Overlapping pair projectors on a graph of six sites and eight bonds

Each site has d states, and Pᵢⱼ projects two sites on the pair state (i,j) = Σₖ|kk⟩/√d. Enclose the lowest eigenvalue E₀ of
  (a) H = −3P₁₂ − 3P₁₃ − 4P₂₃ − 2P₂₄ − 2P₃₄ − 3P₄₅ − 3P₄₆ − 3P₅₆, with d = 5
  (b) H = −4P₁₂ − 4P₁₃ − 3P₂₃ − 4P₂₄ − 4P₃₄ − 3P₄₅ − 4P₄₆ − 4P₅₆, with d = 3
  (c) H = −P₁₂ − P₁₃ − 2P₂₃ − 4P₂₄ − 4P₃₄ − P₄₅ − P₄₆ − P₅₆, with d = 3

Bounds, including intermediate ones, are rounded outwards (lower ones down, upper ones up). Percentages come from the rounded numbers as printed.

(a) Giving each term its own lowest eigenvalue, E₀ ≥ −23. Two projectors that share a site obey PP′P = P/d², so their ranges overlap by 1/d. Divide each bond's coupling into weights w for its two ends. Around one site, Σ wP is then at most the top eigenvalue of the Gram matrix with diagonal w and other entries √(ww′)/d. That matrix is diagonal plus rank one, so a number λ, no less than any w, is at least that eigenvalue if Σ w/(dλ − (d − 1)w) ≤ 1. Split −H into the left sides of
  P₁₂ + P₁₃ ≤ 1.2, as 1/2 + 1/2 = 1
  2P₁₂ + 2P₂₃ + P₂₄ ≤ 2.51, as 2/4.55 + 2/4.55 + 1/8.55 ≤ 0.9961
  2P₁₃ + 2P₂₃ + P₃₄ ≤ 2.51, as 2/4.55 + 2/4.55 + 1/8.55 ≤ 0.9961
  P₂₄ + P₃₄ + (3/2)P₄₅ + (3/2)P₄₆ ≤ 2.08, as 1/6.4 + 1/6.4 + 1.5/4.4 + 1.5/4.4 ≤ 0.9944
  (3/2)P₄₅ + (3/2)P₅₆ ≤ 1.8, as 1.5/3 + 1.5/3 = 1
  (3/2)P₄₆ + (3/2)P₅₆ ≤ 1.8, as 1.5/3 + 1.5/3 = 1
So E₀ ≥ −119/10 = −11.9.

For an upper bound, take 2a + 2b + c with a = (1,2)(3,4)(5,6), b = (1,3)(2,4)(5,6), c = (1,4)(2,3)(5,6). Two such products, drawn together, form loops, and overlap by d^(loops − pairs). Pᵢⱼ multiplies that by 1 if i and j are an odd number of steps apart on a loop, by 1/d if an even number, and by 1/d² if on different loops. So
  ⟨a|H|a⟩ = −(8 + 15/25) = −43/5
  ⟨a|b⟩ = 1/5, ⟨a|H|b⟩ = −(1/5)(13 + 4/5 + 6/25) = −351/125
  ⟨a|c⟩ = 1/5, ⟨a|H|c⟩ = −(1/5)(12 + 5/5 + 6/25) = −331/125
  ⟨b|H|b⟩ = −(8 + 15/25) = −43/5
  ⟨b|c⟩ = 1/5, ⟨b|H|c⟩ = −(1/5)(12 + 5/5 + 6/25) = −331/125
  ⟨c|H|c⟩ = −(7 + 16/25) = −191/25
and ⟨H⟩ = [4·(−43/5) + 8·(−351/125) + 4·(−331/125) + 4·(−43/5) + 4·(−331/125) − 191/25]/[4 + 8·(1/5) + 4·(1/5) + 4 + 4·(1/5) + 1] ≤ −9.8432.

Hence −11.9 ≤ E₀ ≤ −9.8432, a gap of 23% of the trial energy's depth below the spectrum's mean (at −23/25).

(b) Term by term, E₀ ≥ −30. Split −H into the left sides of
  2P₁₂ + 2P₁₃ ≤ 8/3, as 2/4 + 2/4 = 1
  2P₁₂ + (3/2)P₂₃ + (3/2)P₂₄ ≤ 2.82, as 2/4.46 + 1.5/5.46 + 1.5/5.46 ≤ 0.9979
  2P₁₃ + (3/2)P₂₃ + (3/2)P₃₄ ≤ 2.82, as 2/4.46 + 1.5/5.46 + 1.5/5.46 ≤ 0.9979
  (5/2)P₂₄ + (5/2)P₃₄ + 2P₄₅ + 2P₄₆ ≤ 4.53, as 2.5/8.59 + 2.5/8.59 + 2/9.59 + 2/9.59 ≤ 0.9992
  P₄₅ + (3/2)P₅₆ ≤ 1.73, as 1/3.19 + 1.5/2.19 ≤ 0.9985
  2P₄₆ + (5/2)P₅₆ ≤ 3.04, as 2/5.12 + 2.5/4.12 ≤ 0.9975
So E₀ ≥ −2641/150 ≥ −17.6067.

For an upper bound, take a + b with a = (1,2)(3,4)(5,6), b = (1,3)(2,4)(5,6). So
  ⟨a|H|a⟩ = −(12 + 18/9) = −14
  ⟨a|b⟩ = 1/3, ⟨a|H|b⟩ = −(1/3)(20 + 3/3 + 7/9) = −196/27
  ⟨b|H|b⟩ = −(12 + 18/9) = −14
and ⟨H⟩ = [−14 + 2·(−196/27) − 14]/[1 + 2·(1/3) + 1] = −287/18 ≤ −15.9444.

Hence −17.6067 ≤ E₀ ≤ −15.9444, a gap of 13% of the trial energy's depth below the spectrum's mean (at −10/3). Numerically (uncertified) E₀ ≈ −16.6140, so the lower bound has 60% of the slack.

(c) Term by term, E₀ ≥ −15. Split −H into the left sides of
  P₁₂ + P₂₃ + P₂₄ ≤ 5/3, as 1/3 + 1/3 + 1/3 = 1
  P₁₃ + P₂₃ + P₃₄ ≤ 5/3, as 1/3 + 1/3 + 1/3 = 1
  3P₂₄ + 3P₃₄ + P₄₅ + P₄₆ ≤ 4.44, as 3/7.32 + 3/7.32 + 1/11.32 + 1/11.32 ≤ 0.9964
  (1/2)P₅₆ ≤ 0.5
  (1/2)P₅₆ ≤ 0.5
So E₀ ≥ −658/75 ≥ −8.7734.

For an upper bound, take a + b with a = (1,2)(3,4)(5,6), b = (1,3)(2,4)(5,6). So
  ⟨a|H|a⟩ = −(6 + 9/9) = −7
  ⟨a|b⟩ = 1/3, ⟨a|H|b⟩ = −(1/3)(11 + 2/3 + 2/9) = −107/27
  ⟨b|H|b⟩ = −(6 + 9/9) = −7
and ⟨H⟩ = [−7 + 2·(−107/27) − 7]/[1 + 2·(1/3) + 1] = −74/9 ≤ −8.2222.

Hence −8.7734 ≤ E₀ ≤ −8.2222, a gap of 8.4% of the trial energy's depth below the spectrum's mean (at −5/3). Numerically E₀ ≈ −8.3887, so the lower bound has 70% of the slack.